Electrons at fillings 1/7, 1/3 and 1/2 of the n = 2 Landau level, with Yukawa repulsion

Spin-polarized electrons on the infinite plane are confined to the n = 2 Landau level, with ν particles per flux quantum. Lengths are in magnetic lengths ℓ, and energies in e²/ℓ. The pair potential is v(r) = exp(−0.5r)/r, with transform v̂(k) = 2π/√(k² + 0.25). The level's form factor is F = 1 − x + (1/8)x², with x = k². We bound ε, the least interaction energy per particle less the uniform mean field, in this projected model.

Bounds are rounded outwards: lower ones and their terms down, and upper ones (the trial states' energies) up. Gaps and percentages come from the printed numbers.

The guiding centres Rⱼ have a structure factor s = ⟨|Σⱼ exp(ik·Rⱼ)|²⟩/N ≥ 0, averaged over angles and without the mean density's peak. Write x = k² and [f] = ∫s f exp(−x/2) dx. A particle has on average aₘ = 2ν − 2(−1)ᵐ + [Lₘ] ≥ 0 partners of relative angular momentum m, with Laguerre's Lₘ(x). The statistics make aₘ = 0 for even m. With U = (1 − x + (1/8)x²)² v̂/(4π), ε = ε₀ + [U]/2, where ε₀ = −½∫U exp(−x/2) dx = −0.259793, rounded down. Since s ≥ 0, any W ≤ U has [W] ≤ [U]. A certificate is a W whose moment the constraints bound from below. Interval arithmetic proves each inequality for all x > 0.

Those are the pair constraints. For three-fermion operators O, ⟨O†O + OO†⟩ ≥ 0 gives matrix conditions on the same unknowns. T2 is for a pair with odd m and a hole with angular momentum j about it, up to some m + j. Its diagonal is aₘ/4 + [ψ] ≥ 1, where ψ = 2(i!/(i + l)!) xˡ Lᵢ⁽ˡ⁾(x)² exp(−x/2), i = min(m, j) and l = |m − j|. T1 is for three particles, up to some total angular momentum, and starts with 3a₁ + a₃ ≥ 16 − 16/(3ν).

ν = 1/7.
W = 0.0845L₀ + 0.045L₂ + 0.0197L₃ + 0.066L₄ + 0.0134L₅ = 0.2286 − 0.4801x + 0.6341x²/2 − 0.4177x³/6 + 0.133x⁴/24 − 0.0134x⁵/120 ≤ U

x | 0.5 | 1.2 | 2 | 5.1 | 7 | 13.1
U | 0.1629 | 0.0002 | 0.0833 | 0.1557 | 0.0029 | 11.97
W | 0.0595 | −0.0001 | 0.0648 | 0.1556 | −0.0464 | 11.97

So [W] = 0.3248 − 0.4572ν + 0.0197a₃ + 0.0134a₅, and ε ≥ −0.25980 + 0.12974 = −0.13006.

ν = 1/3. Use T2 for m = 1 and j = 1, with ψ = 2(1 − x)² exp(−x/2). The optimum with pair constraints alone violates it, with a₁/4 + [ψ] = 0.910.
W = 0.053L₀ + 0.013925L₁ + 0.0321L₂ + 0.0538L₄ + 0.0074L₅ + 0.0557ψ = 0.160225 − 0.330325x + 0.4289x²/2 − 0.2892x³/6 + 0.0908x⁴/24 − 0.0074x⁵/120 + 0.0557ψ ≤ U

x | 0.5 | 1.3 | 2 | 4 | 5.8 | 10 | 14.2
U | 0.1629 | 0.0032 | 0.0833 | 0.2425 | 0.0720 | 1.913 | 18.96
W | 0.0646 | 0.0031 | 0.0713 | 0.2264 | 0.0719 | 1.829 | 18.94

So [W] = 0.29085 − 0.32045ν + 0.0074a₅ + 0.0557(a₁/4 + [ψ] − 1), and ε ≥ −0.25980 + 0.09201 = −0.16779.

ν = 1/2. Use T2 for m = 1 and j = 1, with ψ = 2(1 − x)² exp(−x/2). The optimum with pair constraints alone violates it, with a₁/4 + [ψ] = 0.822.
W = 0.0524L₀ + 0.013375L₁ + 0.0318L₂ + 0.0533L₄ + 0.0066L₅ + 0.0535ψ = 0.157475 − 0.323175x + 0.4176x²/2 − 0.2792x³/6 + 0.0863x⁴/24 − 0.0066x⁵/120 + 0.0535ψ ≤ U

x | 0.5 | 1.3 | 2 | 4 | 5.9 | 10 | 15.7
U | 0.1629 | 0.0032 | 0.0833 | 0.2425 | 0.0607 | 1.913 | 32.50
W | 0.0633 | 0.0031 | 0.0692 | 0.2220 | 0.0606 | 1.789 | 32.49

So [W] = 0.28855 − 0.31495ν + 0.0066a₅ + 0.0535(a₁/4 + [ψ] − 1), and ε ≥ −0.25980 + 0.06553 = −0.19427.

Upper bounds come from Hartree–Fock states. Uniform occupation gives νε₀, and each density wave adds its direct energy less its exchange. Laughlin's 1/p state has aₘ = 0 for m < p, so its energy is at most the largest that the constraints then allow. One crystal with nearly the same aₘ as another is left out.

State | ν = 1/7 | ν = 1/3 | ν = 1/2
uniform occupation | −0.0371 | −0.0865 | −0.1298
stripes | −0.0884 (period 6.2) | −0.1403 (period 6.1) | −0.1733 (period 6.2)
triangular Wigner crystal | −0.1063 | −0.1229 | −0.1555
triangular crystal of 2-particle bubbles | −0.0741 | −0.1458 | −0.1636
Laughlin fluid | −0.0540 (1/7) | −0.0707 (1/3) | –
triangular crystal of 3-particle bubbles | – | −0.1408 | −0.1712
triangular crystal of 4-particle bubbles | – | −0.1217 | −0.1698
domains of Laughlin's 1/3 and 2/3 | – | – | −0.0781

Optimized lower bounds follow, first from the pair constraints up to a given m, and last with one group of them left out.

Constraints | ν = 1/7 | ν = 1/3 | ν = 1/2 | Time
s ≥ 0 alone | −0.2598 | −0.2598 | −0.2598 | –
m ≤ 1 | −0.2598 | −0.2598 | −0.2598 | 0.1 s
m ≤ 3 | −0.2598 | −0.2598 | −0.2598 | 0.1 s
m ≤ 5 | −0.1300 | −0.1714 | −0.1989 | 0.06 s
m ≤ 7 | −0.1178 | −0.1689 | −0.1983 | 0.06 s
m ≤ 11 | −0.1145 | −0.1683 | −0.1981 | 0.2 s
m ≤ 15 | −0.1145 | −0.1682 | −0.1980 | 0.1 s
m ≤ 19 | −0.1144 | −0.1681 | −0.1980 | 0.1 s
pairs and T1 to 15 | −0.1144 | −0.1681 | −0.1881 | 0.3 s
pairs and T2 to 4 | −0.1144 | −0.1658 | −0.1937 | 0.2 s
pairs and T2 to 10 | −0.1144 | −0.1633 | −0.1886 | 0.4 s
pairs and T1 to 15 and T2 to 16 | −0.1142 | −0.1612 | −0.1855 | 1.3 s
m ≤ 19 without the statistics' zeros | −0.1145 | −0.1688 | −0.1987 | –
m ≤ 19 without aₘ ≥ 0 | −0.1544 | −0.1778 | −0.1983 | –

With gaps relative to the best trial state's gain over uniform occupation:
At ν = 1/7, −0.1142 ≤ ε ≤ −0.1063 (11%); T1 and T2 close 2.5% of the gap that pairs leave.
At ν = 1/3, −0.1612 ≤ ε ≤ −0.1458 (26%); T1 and T2 close 31% of the gap that pairs leave.
At ν = 1/2, −0.1855 ≤ ε ≤ −0.1733 (28%); T1 and T2 close 51% of the gap that pairs leave.

The first amplitudes at the relaxations' optima are uncertified, and 0 means under 0.0005.

m | 1 | 3 | 5 | 7
pseudopotential Vₘ | 0.114 | 0.0978 | 0.0659 | 0.0312
ν = 1/7: aₘ with pair constraints | 0 | 0 | 0 | 0
with T1 and T2 | 0 | 0 | 0 | 0
in the best trial state | 0 | 0.01 | 0.10 | 0.39
ν = 1/3: aₘ with pair constraints | 1.23 | 0 | 0 | 1.75
with T1 and T2 | 1.20 | 0.21 | 0.12 | 2.65
in the best trial state | 1.04 | 0.38 | 1.08 | 1.63
ν = 1/2: aₘ with pair constraints | 2.11 | 0.88 | 0 | 5.42
with T1 and T2 | 1.86 | 1.28 | 0.98 | 2.86
in the best trial state | 1.96 | 1.29 | 1.61 | 1.96